# A lower bound from sets of anticommuting Pauli strings: one B–C π bond and one lone pair of the molecule B=C(C)N

The molecule C₂H₆BN (SMILES B=C(C)N, with its heavy atoms numbered from the left). Bond lengths in Å: B–C2 1.40. We keep 4 electrons in 3 atom-centred combinations of RHF/6-31G* orbitals, and freeze the other 26. They are 1 = p(B), 2 = p(C2), 3 = sp(N). Only the Coulomb integrals (pp|qq) are kept, and the mean field of the others is included in h.

H = Σ h_pq E_pq + ½ Σ (pq|rs) (E_pq E_rs − δ_qr E_ps), where E_pq = a†_p↑ a_q↑ + a†_p↓ a_q↓. It is defined by these rounded integrals, in units of 10 millihartree, with h_pq = h_qp and (pq|rs) = (qp|rs) = (rs|pq). Any others are zero.
h11 = −94, h22 = −129, h33 = −165, h12 = −15, h13 = −2, h23 = 11
(11|11) = 48, (11|22) = 31, (11|33) = 19, (22|22) = 64, (22|33) = 31, (33|33) = 72

Proved bounds are rounded outwards, and the gaps between them come from the printed numbers. Means, estimates and other approximate numbers below are rounded one at a time, so a list of them can miss its exact total in the last digit, and one that shows as zero may just be small. The bounds and gains that are used to compare choices come from unrounded coefficients, so a proof with rounded ones can differ from them. Choices that are combined are tuned again together, so their gains do not simply add.

The aim is to bound the lowest energy E with two up and two down electrons from below, mainly by using which terms of H anticommute.

## Pauli strings

Give each spin orbital a qubit, and write a string as its 3 up qubits, a dot and its 3 down qubits. The Jordan–Wigner mapping turns an occupation into (1 − Z)/2, and a hop a†_p a_q + a†_q a_p into (XZ…ZX + YZ…ZY)/2, running from p to q. With fixed numbers of up and down electrons, exchanging X and Y in a half that has an even number of each, as all of ours do, leaves a string's mean unchanged, and so does exchanging the two halves, in a ground state that is even or odd under reversing all spins. So we may add up the coefficients of such equivalent strings, and later use whichever of them is convenient. Then E is the mean, in that ground state, of
−261 + 20 ZII·III + 35 IZI·III + 79 IIZ·III + 15.5 ZZI·III + 9.5 ZIZ·III + 12 ZII·ZII + 15.5 ZII·IZI + 9.5 ZII·IIZ + 15.5 IZZ·III + 16 IZI·IZI + 15.5 IZI·IIZ + 18 IIZ·IIZ − 30 XXI·III − 4 XZX·III + 22 IXX·III

Each string P has P² = 1, so 1 ± P = (1 ± P)²/2 is a square. Bounding every string by itself gives E ≥ −261 − 317 = −578.

## A trial state

H is small enough to diagonalize numerically, so we use the ground state and its energy to choose a short trial state, allowing up to nine configurations and 36 determinants in all. For an upper bound, mix these configurations, where |↑↓2⟩ means a†_1↑ a†_2↓ a†_3↑ a†_3↓ acting on the vacuum, and so on:
φ1 = |↑↓2⟩ − |↓↑2⟩
φ2 = |022⟩
φ3 = |202⟩
φ4 = |↑2↓⟩ − |↓2↑⟩
φ5 = |2↑↓⟩ − |2↓↑⟩
The determinant |↑↓2⟩ has the energy −94 − 129 − 2·165 + 72 + 31 + 2·19 + 2·31 = −350. By the Slater–Condon rules, the lower triangle of ⟨φi|H + 350|φj⟩ is
φ1: 0
φ2: −30, 22
φ3: −30, 0, 28
φ4: −22, −4, 0, 80
φ5: 4, 0, 22, 30, 94
Take ψ = 20 φ1 + 14 φ2 + 13 φ3 + 5 φ4 − 4 φ5. Then ⟨ψ|H + 350|ψ⟩ = −28940 and ⟨ψ|ψ⟩ = 1247, so E ≤ −350 − 28940/1247 ≤ −373.20.

## Using the numbers of electrons

A term c P wastes |c| + c ⟨P⟩, which we work out, like the later slacks and sums of squares, from unrounded means. In ψ, the strings with only Z waste about 182.1, and the others waste 22.7. But the numbers of electrons are fixed, so
M↑ = 1 + ZII·III + IZI·III + IIZ·III
is zero. So we can add ½ (M B + B M) for any B, which is the product M B without the pairs of strings that anticommute. Each string in B adds its coefficient to all its products with a single Z, so it can reduce several of them at once. We can also subtract a product (1 ± P)(1 ± P′) of commuting strings, which is a square, and wastes little if one factor nearly vanishes in ψ. We let B have a constant, each single Z and each hop with a nonzero (pq|rr), and allow every product in which P and P′ are single Z, or are ZZ that share a Z. We expect good multiples to cancel the strings whose signs are wrong for ψ, and to leave large ones with the right sign, as the next step will need those. To find the multiples, we don't use ψ, but look ahead, and tune them for a high bound together with sets of anticommuting strings of any size, with a small penalty on the products. We keep those multiples throughout, though others may suit single strings or pairs better. With multiples that were tuned numerically, together with anticommuting sets, adding
M↑ (−11.25 − 0.75 ZII·III − 7.25 IZI·III − 8.25 IIZ·III − 10 III·ZII − 16 III·IZI)
and subtracting
(1 − ZII·III)(1 − III·ZII) + 18(1 + IIZ·III)(1 + III·IIZ) + (1 + ZZI·III)(1 + ZII·ZII) + 0.5(1 + ZZI·III)(1 − ZII·IIZ)
leaves the constant −309 and these strings.

| string | coefficient | mean in ψ |
| --- | --- | --- |
| IZI·III | 0.5 | −0.06 |
| IIZ·III | 23.5 | −0.93 |
| ZZI·III | 6 | −0.93 |
| ZIZ·III | 0.5 | −0.06 |
| ZII·IZI | −11.5 | 0.35 |
| XXI·III | −30 | 0.90 |
| XZX·III | −4 | 0.24 |
| IXX·III | 22 | −0.24 |

The products waste about 0.7. Now the strings with only Z waste about 10.4 and the others 22.7, and bounding each by itself gives E ≥ −309 − 98 = −407.

## Pairs of anticommuting strings

Two strings anticommute when the number of places at which they have different letters, neither of them I, is odd. If all the strings in A = Σ c P anticommute with each other, their cross terms cancel and A² = Σ c². So for any r ≥ √(Σ c²), r + A ≥ (r + A)²/2r ≥ 0, and the whole set costs r in place of Σ |c|. We take r to be that root, rounded up. A small term x that joins a large term z then adds only about x²/2z. So we expect a string whose mean is small to do best with a partner that is large and already has the right sign. A large string can be divided among several sets, and it is best divided in proportion to the sizes of its partners.

Searching numerically through the 14 inequivalent pairs for the best bound, and then dropping any that add little, gives these.

| set | r | slack in ψ |
| --- | --- | --- |
| 0.5 ZIZ·III − 0.8 XXI·III | 0.95 | 0.20 |
| −11.5 ZII·IZI − 18 XXI·III | 21.37 | 1.19 |
| −6.3 XXI·III − 4 XZX·III | 7.47 | 0.85 |
| 23.5 IIZ·III + 15 IXX·III | 27.88 | 2.27 |
| 6 ZZI·III + 3.8 IXX·III | 7.11 | 0.58 |
| −4.9 XXI·III + 3.2 IYY·III | 5.86 | 0.68 |

That leaves, outside any set,
0.5 IZI·III
whose sizes add up to 0.5, with a slack of about 0.47 in ψ.
Hence E ≥ −309 − 0.95 − 21.37 − 7.47 − 27.88 − 7.11 − 5.86 − 0.5 = −380.14.

## Larger sets

The same square shows that the means of anticommuting strings obey the uncertainty relation Σ ⟨P⟩² ≤ 1. The bound above, with its best shares, would be reached if each string had the mean −c/r of its set, or ±1 outside any set. A larger set can help only if those means break the relation. Repeat the numerical search, with sets of any size. Its result includes four larger sets. The table has the three with the largest r, and for comparison three random sets, cut to their three largest strings. The last column is what each would add alone to the pairs' bound (computed, not proved).

| source | strings | means that reach the bound | their sum of squares | the same sum in ψ | gain |
| --- | --- | --- | --- | --- | --- |
| the search | ZII·IZI, III·XXI, III·IYY | 0.54, 0.84, −0.54 | 1.29 | 0.99 | 2.8 |
| the search | IIZ·III, XZX·III, IXX·III | −0.84, 0.54, −0.54 | 1.29 | 0.99 | 1.8 |
| the search | ZZI·III, XZX·III, IXX·III | −0.84, 0.54, −0.54 | 1.29 | 0.99 | 1.0 |
| random | IZI·III, XXI·III, IYY·III | −1.00, 0.84, −0.54 | 2.00 | 0.87 | 0.5 |
| random | ZIZ·III, XXI·III, IYY·III | −0.54, 0.84, −0.54 | 1.29 | 0.87 | 0.2 |
| random | ZII·IZI, XXI·III, XZX·III | 0.54, 0.84, 0.54 | 1.29 | 0.99 | 1.7 |

In full, that search gives these sets.

| set | r | slack in ψ |
| --- | --- | --- |
| 23.5 IIZ·III − 3.2 XZX·III + 8.4 IXX·III | 25.17 | 0.40 |
| 6 ZZI·III − 0.8 XZX·III + 2.1 IXX·III | 6.41 | 0.10 |
| 0.5 ZIZ·III − 1.2 XXI·III + 0.5 IYY·III | 1.4 | 0.17 |
| −11.5 ZII·IZI − 28.8 III·XXI + 11 III·IYY | 32.91 | 0.35 |

That leaves, outside any set,
0.5 IZI·III
whose sizes add up to 0.5, with a slack of about 0.47 in ψ.
Hence E ≥ −309 − 25.17 − 6.41 − 1.4 − 32.91 − 0.5 = −375.39.

## Result

So −375.39 ≤ E ≤ −373.20 is proved for this Hamiltonian. The window is 2.19 wide (about 22 millihartree). Diagonalizing in floating point gives E ≈ −373.28, which isn't part of the proof.

# The same method for the π electrons of N-methylformamide with its N–C3 bond stretched to 1.55 Å

N-methylformamide (C₂H₅NO, SMILES CNC=O, with its heavy atoms numbered from the left), with its N–C3 bond stretched from 1.34 to 1.55 Å. Bond lengths in Å: C3–O 1.20. We keep 4 electrons in 3 atom-centred combinations of RHF/6-31G orbitals, and freeze the other 28. They are 1 = p(N), 2 = p(C3), 3 = p(O). Only the Coulomb integrals (pp|qq) are kept, and the mean field of the others is included in h.

H = Σ h_pq E_pq + ½ Σ (pq|rs) (E_pq E_rs − δ_qr E_ps), where E_pq = a†_p↑ a_q↑ + a†_p↓ a_q↓. It is defined by these rounded integrals, in units of 10 millihartree, with h_pq = h_qp and (pq|rs) = (qp|rs) = (rs|pq). Any others are zero.
h11 = −152, h22 = −139, h33 = −153, h12 = −10, h13 = 2, h23 = −17
(11|11) = 67, (11|22) = 30, (11|33) = 21, (22|22) = 64, (22|33) = 37, (33|33) = 82

The aim is to bound the lowest energy E with two up and two down electrons from below, mainly by using which terms of H anticommute.

## Pauli strings

Give each spin orbital a qubit, and write a string as its 3 up qubits, a dot and its 3 down qubits. With fixed numbers of up and down electrons, exchanging X and Y in a half that has an even number of each, as all of ours do, leaves a string's mean unchanged, and so does exchanging the two halves, in a ground state that is even or odd under reversing all spins. So we may add up the coefficients of such equivalent strings, and later use whichever of them is convenient. Then E is the mean, in that ground state, of
−302.75 + 67.5 ZII·III + 40 IZI·III + 54 IIZ·III + 15 ZZI·III + 10.5 ZIZ·III + 16.75 ZII·ZII + 15 ZII·IZI + 10.5 ZII·IIZ + 18.5 IZZ·III + 16 IZI·IZI + 18.5 IZI·IIZ + 20.5 IIZ·IIZ − 20 XXI·III + 4 XZX·III − 34 IXX·III

Bounding every string by itself gives E ≥ −302.75 − 360.75 = −663.5.

## A trial state

H is small enough to diagonalize numerically, so we use the ground state and its energy to choose a short trial state, allowing up to nine configurations and 36 determinants in all. For an upper bound, mix these configurations, where |2↑↓⟩ means a†_1↑ a†_1↓ a†_2↑ a†_3↓ acting on the vacuum, and so on:
φ1 = |2↑↓⟩ − |2↓↑⟩
φ2 = |202⟩
φ3 = |220⟩
φ4 = |↑↓2⟩ − |↓↑2⟩
φ5 = |↑2↓⟩ − |↓2↑⟩
The determinant |2↑↓⟩ has the energy −2·152 − 139 − 153 + 67 + 2·30 + 2·21 + 37 = −390. By the Slater–Condon rules, the lower triangle of ⟨φi|H + 390|φj⟩ is
φ1: 0
φ2: −34, 13
φ3: −34, 0, 59
φ4: −4, −20, 0, 42
φ5: 20, 0, 4, 34, 52
Take ψ = 20 φ1 + 20 φ2 + 8 φ3 + 7 φ4 − 6 φ5. Then ⟨ψ|H + 390|ψ⟩ = −39934 and ⟨ψ|ψ⟩ = 1434, so E ≤ −390 − 39934/1434 ≤ −417.84.

## Using the numbers of electrons

A term c P wastes |c| + c ⟨P⟩, which we work out, like the later slacks and sums of squares, from unrounded means. In ψ, the strings with only Z waste about 224.5, and the others waste 21.2. But the numbers of electrons are fixed, so
M↑ = 1 + ZII·III + IZI·III + IIZ·III
is zero. So we can add ½ (M B + B M) for any B, which is the product M B without the pairs of strings that anticommute. With multiples that were tuned numerically, together with anticommuting sets, adding
M↑ (−19.75 − 7 ZII·III − 8 IZI·III − 3.5 IIZ·III − 0.75 III·ZII − 12.25 III·IZI − 10.25 III·IIZ)
and subtracting
16(1 + ZII·III)(1 + III·ZII) + 10.25(1 + IIZ·III)(1 + III·IIZ)
leaves the constant −367.25 and these strings.

| string | coefficient | mean in ψ |
| --- | --- | --- |
| ZII·III | 8 | −0.88 |
| ZII·IZI | 2 | −0.17 |
| ZII·IIZ | −0.5 | 0.28 |
| IZZ·III | 7 | −0.88 |
| IZI·IZI | 3.75 | −0.25 |
| IZI·IIZ | −4 | 0.23 |
| XXI·III | −20 | 0.36 |
| XZX·III | 4 | −0.26 |
| IXX·III | −34 | 0.84 |

The products waste about 1.8. Now the strings with only Z waste about 9.7 and the others 21.2, and bounding each by itself gives E ≥ −367.25 − 83.25 = −450.5.

## Pairs of anticommuting strings

Searching numerically through the 18 inequivalent pairs for the best bound, and then dropping any that add little, gives these.

| set | r | slack in ψ |
| --- | --- | --- |
| 8 ZII·III − 5.5 XXI·III | 9.71 | 0.66 |
| 7 IZZ·III − 4.8 XXI·III | 8.49 | 0.58 |
| 3.75 IZI·IZI − 5.4 IYY·III | 6.58 | 1.10 |
| −4 IZI·IIZ − 5.8 IYY·III | 7.05 | 1.24 |
| 4 III·XZX − 5.8 III·IXX | 7.05 | 1.13 |
| 2 ZII·IZI − 2.9 III·IYY | 3.53 | 0.76 |
| −9.7 III·XXI − 14.1 III·IYY | 17.12 | 1.76 |

That leaves, outside any set,
−0.5 ZII·IIZ
whose sizes add up to 0.5, with a slack of about 0.36 in ψ.
Hence E ≥ −367.25 − 9.71 − 8.49 − 6.58 − 7.05 − 7.05 − 3.53 − 17.12 − 0.5 = −427.28.

## Larger sets

Repeat the numerical search, with sets of any size. Its result includes five larger sets. The table has the three with the largest r, and for comparison four random sets, cut to their three largest strings. The last column is what each would add alone to the pairs' bound (computed, not proved).

| source | strings | means that reach the bound | their sum of squares | the same sum in ψ | gain |
| --- | --- | --- | --- | --- | --- |
| the search | IZI·IIZ, XXI·III, IYY·III | 0.57, 0.57, 0.82 | 1.32 | 0.89 | 1.8 |
| the search | IZI·IZI, XXI·III, IYY·III | −0.57, 0.57, 0.82 | 1.32 | 0.90 | 1.7 |
| the search | ZII·III, XXI·III, XZX·III | −0.82, 0.57, −0.57 | 1.32 | 0.98 | 1.4 |
| random | ZII·IZI, III·XXI, III·IYY | −0.57, 0.57, 0.82 | 1.32 | 0.86 | 1.0 |
| random | ZII·IIZ, XXI·III, XZX·III | 1.00, 0.57, −0.57 | 1.64 | 0.28 | 0.2 |
| random | ZII·IIZ, III·XZX, III·IXX | 1.00, −0.57, 0.82 | 2.00 | 0.85 | 0.5 |
| random | IZI·IIZ, III·XZX, III·IXX | 0.57, −0.57, 0.82 | 1.32 | 0.83 | 1.3 |

In full, that search gives these sets.

| set | r | slack in ψ |
| --- | --- | --- |
| 8 ZII·III − 3.3 XXI·III + 2.1 XZX·III | 8.91 | 0.11 |
| 7 IZZ·III − 2.8 XXI·III + 1.9 XZX·III | 7.78 | 0.10 |
| 3.75 IZI·IZI − 5.3 XXI·III − 13.1 IYY·III | 14.63 | 0.76 |
| −4 IZI·IIZ − 5.7 XXI·III − 13.9 IYY·III | 15.55 | 0.88 |
| 2 ZII·IZI − 2.9 III·XXI − 7 III·IYY | 7.84 | 0.58 |

That leaves, outside any set,
−0.5 ZII·IIZ
whose sizes add up to 0.5, with a slack of about 0.36 in ψ.
Hence E ≥ −367.25 − 8.91 − 7.78 − 14.63 − 15.55 − 7.84 − 0.5 = −422.46.

## Result

So −422.46 ≤ E ≤ −417.84 is proved for this Hamiltonian. The window is 4.62 wide (about 46 millihartree). Diagonalizing in floating point gives E ≈ −418.01, which isn't part of the proof.

# The same method for 4 electrons in 3 orbitals of the cation [SH+]=CCl with its H4–S–C–Cl dihedral at 50°

The cation CH₂ClS⁺ (SMILES [SH+]=CCl), turned about its S–C bond so that the dihedral H4–S–C–Cl is 50° (from 0°). Bond lengths in Å: S–C 1.66; C–Cl 1.65. We keep 4 electrons in 3 delocalized RHF/def2-SVP orbitals, named by their main parts, and freeze the other 36. Filled in the mean field: 1 = p(S) + p(C) + p(Cl), 2 = p(S) − p(Cl). Empty: 3 = p(S) − p(C) + p(Cl). Only the repulsion integrals that round to at least 20 millihartree in size are kept, and the mean field of the others is included in h.

H = Σ h_pq E_pq + ½ Σ (pq|rs) (E_pq E_rs − δ_qr E_ps), where E_pq = a†_p↑ a_q↑ + a†_p↓ a_q↓. It is defined by these rounded integrals, in units of 10 millihartree, with h_pq = h_qp and (pq|rs) = (qp|rs) = (rs|pq). Any others are zero.
h11 = −167, h22 = −153, h33 = −138, h12 = 2, h13 = 5, h23 = 3
(11|11) = 40, (11|22) = 29, (11|33) = 35, (22|22) = 37, (22|33) = 31, (33|33) = 48
(12|12) = 9, (13|13) = 7, (23|23) = 5
(11|12) = −7, (11|23) = −5, (22|12) = 5, (22|23) = 4, (33|12) = 2, (33|13) = −9, (33|23) = −4
(12|13) = −3, (12|23) = 5

The aim is to bound the lowest energy E with two up and two down electrons from below, mainly by using which terms of H anticommute.

## Pauli strings

Give each spin orbital a qubit, and write a string as its 3 up qubits, a dot and its 3 down qubits. With fixed numbers of up and down electrons, exchanging X and Y in a half that has an even number of each, as all of ours do, leaves a string's mean unchanged, and so does exchanging the two halves, in a ground state that is even or odd under reversing all spins. So we may add up the coefficients of such equivalent strings, and later use whichever of them is convenient. Then E is the mean, in that ground state, of
−342.25 + 91 ZII·III + 81.5 IZI·III + 54 IIZ·III + 10 ZZI·III + 14 ZIZ·III + 10 ZII·ZII + 14.5 ZII·IZI + 17.5 ZII·IIZ + 13 IZZ·III + 9.25 IZI·IZI + 15.5 IZI·IIZ + 12 IIZ·IIZ + 6 XXI·III − 2 XXZ·III + 7 XXI·ZII − 5 XXI·IZI − 2 XXI·IIZ + 5 XIX·III − 4 XZX·III + 9 XZX·IIZ − IXX·III + 2 ZXX·III + 5 IXX·ZII − 4 IXX·IZI + 4 IXX·IIZ + 9 XXI·XXI − 6 XXI·XZX + 10 XXI·IXX + 7 XZX·XZX + 5 IXX·IXX

Bounding every string by itself gives E ≥ −342.25 − 435.25 = −777.5.

## A trial state

H is small enough to diagonalize numerically, so we use the ground state and its energy to choose a short trial state, allowing up to nine configurations and 36 determinants in all. For an upper bound, mix these configurations, where |220⟩ means a†_1↑ a†_1↓ a†_2↑ a†_2↓ acting on the vacuum, and so on:
φ1 = |220⟩
φ2 = |022⟩
φ3 = |202⟩
The determinant |220⟩ has the energy −2·167 − 2·153 + 40 + 37 + 4·29 − 2·9 = −465. By the Slater–Condon rules, the lower triangle of ⟨φi|H + 465|φj⟩ is
φ1: 0
φ2: 7, 82
φ3: 5, 9, 69
Take ψ = 20 φ1 − 2 φ2 − φ3. Then ⟨ψ|H + 465|ψ⟩ = −327 and ⟨ψ|ψ⟩ = 405, so E ≤ −465 − 327/405 ≤ −465.80.

## Using the numbers of electrons

A term c P wastes |c| + c ⟨P⟩, which we work out, like the later slacks and sums of squares, from unrounded means. In ψ, the strings with only Z waste about 220.5, and the others waste 91.2. But the numbers of electrons are fixed, so
M↑ = 1 + ZII·III + IZI·III + IIZ·III
is zero. So we can add ½ (M B + B M) for any B, which is the product M B without the pairs of strings that anticommute. With multiples that were tuned numerically, together with anticommuting sets, adding
M↑ (−50.75 − 9.5 ZII·III − 0.5 IZI·III − 3.5 IIZ·III − 9.5 III·ZII − 7.5 III·IZI − 8 III·IIZ + 2 XXI·III − 7 III·XXI − 4 III·IXX)
and subtracting
0.5(1 + ZII·III)(1 + III·ZII) + 1.75(1 + IZI·III)(1 + III·IZI) + 4(1 − IIZ·III)(1 − III·IIZ)
leaves the constant −412.75 and these strings.

| string | coefficient | mean in ψ |
| --- | --- | --- |
| ZII·III | 20.25 | −0.98 |
| IZI·III | 19.25 | −1.00 |
| IIZ·III | −0.25 | 0.98 |
| ZIZ·III | 1 | −1.00 |
| ZII·IZI | −2.5 | 0.98 |
| IZZ·III | 9 | −0.98 |
| XXI·III | 1 | 0.00 |
| XXI·IZI | −12 | 0.00 |
| XXI·IIZ | −9 | 0.00 |
| XIX·III | 5 | 0.00 |
| XZX·III | −4 | 0.00 |
| XZX·IIZ | 9 | 0.00 |
| IXX·III | −5 | 0.00 |
| ZXX·III | 2 | 0.00 |
| IXX·ZII | 1 | 0.00 |
| IXX·IZI | −8 | 0.00 |
| XXI·XXI | 9 | 0.01 |
| XXI·XZX | −6 | 0.00 |
| XXI·IXX | 10 | 0.00 |
| XZX·XZX | 7 | −0.20 |
| IXX·IXX | 5 | −0.10 |

The products waste about 0.2. Now the strings with only Z waste about 0.7 and the others 91.2, and bounding each by itself gives E ≥ −412.75 − 145.25 = −558.

## Pairs of anticommuting strings

Searching numerically through the 162 inequivalent pairs for the best bound, and then dropping any that add little, gives these.

| set | r | slack in ψ |
| --- | --- | --- |
| 10.1 ZII·III − 9 XXI·IIZ | 13.53 | 3.63 |
| −6 XXI·IZI + 5 YIY·III | 7.82 | 7.82 |
| −4.8 XXI·IZI − 4 XZX·III | 6.25 | 6.25 |
| 10.15 ZII·III + 9 XZX·IIZ | 13.57 | 3.62 |
| 9.1 IZI·III − 8 IYY·IZI | 12.12 | 3.06 |
| XXI·III − 1.2 IZI·XXI | 1.57 | 1.57 |
| 10.15 IZI·III + 9 XXI·XXI | 13.57 | 3.56 |
| −5 IYY·III − 4.3 XXI·XZX | 6.6 | 6.60 |
| 2 ZXX·III − 1.7 XXI·XZX | 2.63 | 2.63 |
| 9 IZZ·III + 10 XXI·IYY | 13.46 | 4.64 |
| −2.5 ZII·IZI + 2.3 XZX·XZX | 3.4 | 0.51 |
| 4.7 XZX·XZX + 5 IYY·IXX | 6.87 | 5.45 |

That leaves, outside any set,
−0.25 IIZ·III + ZIZ·III + IXX·ZII
whose sizes add up to 2.25, with a slack of about 1.01 in ψ.
Hence E ≥ −412.75 − 13.53 − 7.82 − 6.25 − 13.57 − 12.12 − 1.57 − 13.57 − 6.6 − 2.63 − 13.46 − 3.4 − 6.87 − 2.25 = −516.39.

## Larger sets

Repeat the numerical search, with sets of any size. Its result includes eight larger sets. The table has the three with the largest r, and for comparison four random sets, cut to their three largest strings. The last column is what each would add alone to the pairs' bound (computed, not proved).

| source | strings | means that reach the bound | their sum of squares | the same sum in ψ | gain |
| --- | --- | --- | --- | --- | --- |
| the search | IZI·III, XXI·IIZ, IYY·IZI, XXI·XZX, YYI·IXX, IYY·YYI, IXX·IXX | −0.75, 0.66, 0.66, 0.65, −0.74, −0.74, −0.73 | 3.50 | 1.00 | 9.1 |
| the search | ZII·III, XXI·IZI, XZX·IIZ, XXI·XXI, YYI·IYY, XZX·YZY | −0.75, 0.77, −0.66, −0.66, −0.74, −0.68 | 3.05 | 1.00 | 10.0 |
| the search | ZII·III, XXI·IZI, YIY·III, XXI·XXI, XXI·IYY | −0.75, 0.77, −0.64, −0.66, −0.74 | 2.55 | 0.96 | 6.8 |
| random | ZII·III, XXI·IIZ, YYI·IXX | −0.75, 0.66, −0.74 | 1.55 | 0.96 | 2.4 |
| random | IZI·III, YYI·IXX, IYY·YYI | −0.75, −0.74, −0.74 | 1.67 | 0.99 | 0.7 |
| random | ZIZ·III, XXI·III, IYY·III | −1.00, −0.64, 0.76 | 1.99 | 0.99 | 0.6 |
| random | XXI·IIZ, YIY·III, IIZ·XZX | 0.66, −0.64, −0.66 | 1.29 | 0.00 | 0.2 |

In full, that search gives these sets.

| set | r | slack in ψ |
| --- | --- | --- |
| 6.7 IZZ·III − 2.3 XXI·IIZ − 4 XZX·III − 1.7 XXI·XZX + XXI·IXX | 8.38 | 1.81 |
| 2.6 IZI·III − XXI·IIZ + 2 ZXX·III − 0.7 XXI·XZX + 0.4 XXI·IXX | 3.53 | 0.94 |
| 7.8 ZII·III − 3.4 XXI·IZI + 5 YIY·III + 2.9 XXI·XXI + 1.3 XXI·IYY | 10.37 | 2.75 |
| 4.1 IZI·III − 1.8 XXI·IZI − 2.8 IYY·III + 1.5 XXI·XXI + 0.7 XXI·IYY | 5.54 | 1.48 |
| 2.3 IZZ·III + XXI·III + 1.1 XZX·IIZ + 0.8 XZX·XZX | 2.86 | 0.45 |
| 12.45 ZII·III − 5.4 XXI·IZI + 6.2 XZX·IIZ + 4.6 XXI·XXI + 2 YYI·IYY + 4.9 XZX·YZY | 16.49 | 3.36 |
| −2.5 ZII·IZI − 1.4 XXI·IZI + 1.7 XZX·IIZ − 1.2 IIZ·XXI − 2.2 III·IYY + 1.3 XZX·YZY + 0.5 IXX·XXI | 4.4 | 1.70 |
| 12.55 IZI·III − 4.5 XXI·IIZ − 8 IYY·IZI − 3.6 XXI·XZX + 2.1 YYI·IXX + 2 IYY·YYI + 5 IXX·IXX | 16.98 | 4.00 |

That leaves, outside any set,
−0.25 IIZ·III + ZIZ·III + IXX·ZII
whose sizes add up to 2.25, with a slack of about 1.01 in ψ.
Hence E ≥ −412.75 − 8.38 − 3.53 − 10.37 − 5.54 − 2.86 − 16.49 − 4.4 − 16.98 − 2.25 = −483.55.

## Result

So −483.55 ≤ E ≤ −465.80 is proved for this Hamiltonian. The window is 17.75 wide (about 178 millihartree). Diagonalizing in floating point gives E ≈ −465.94, which isn't part of the proof.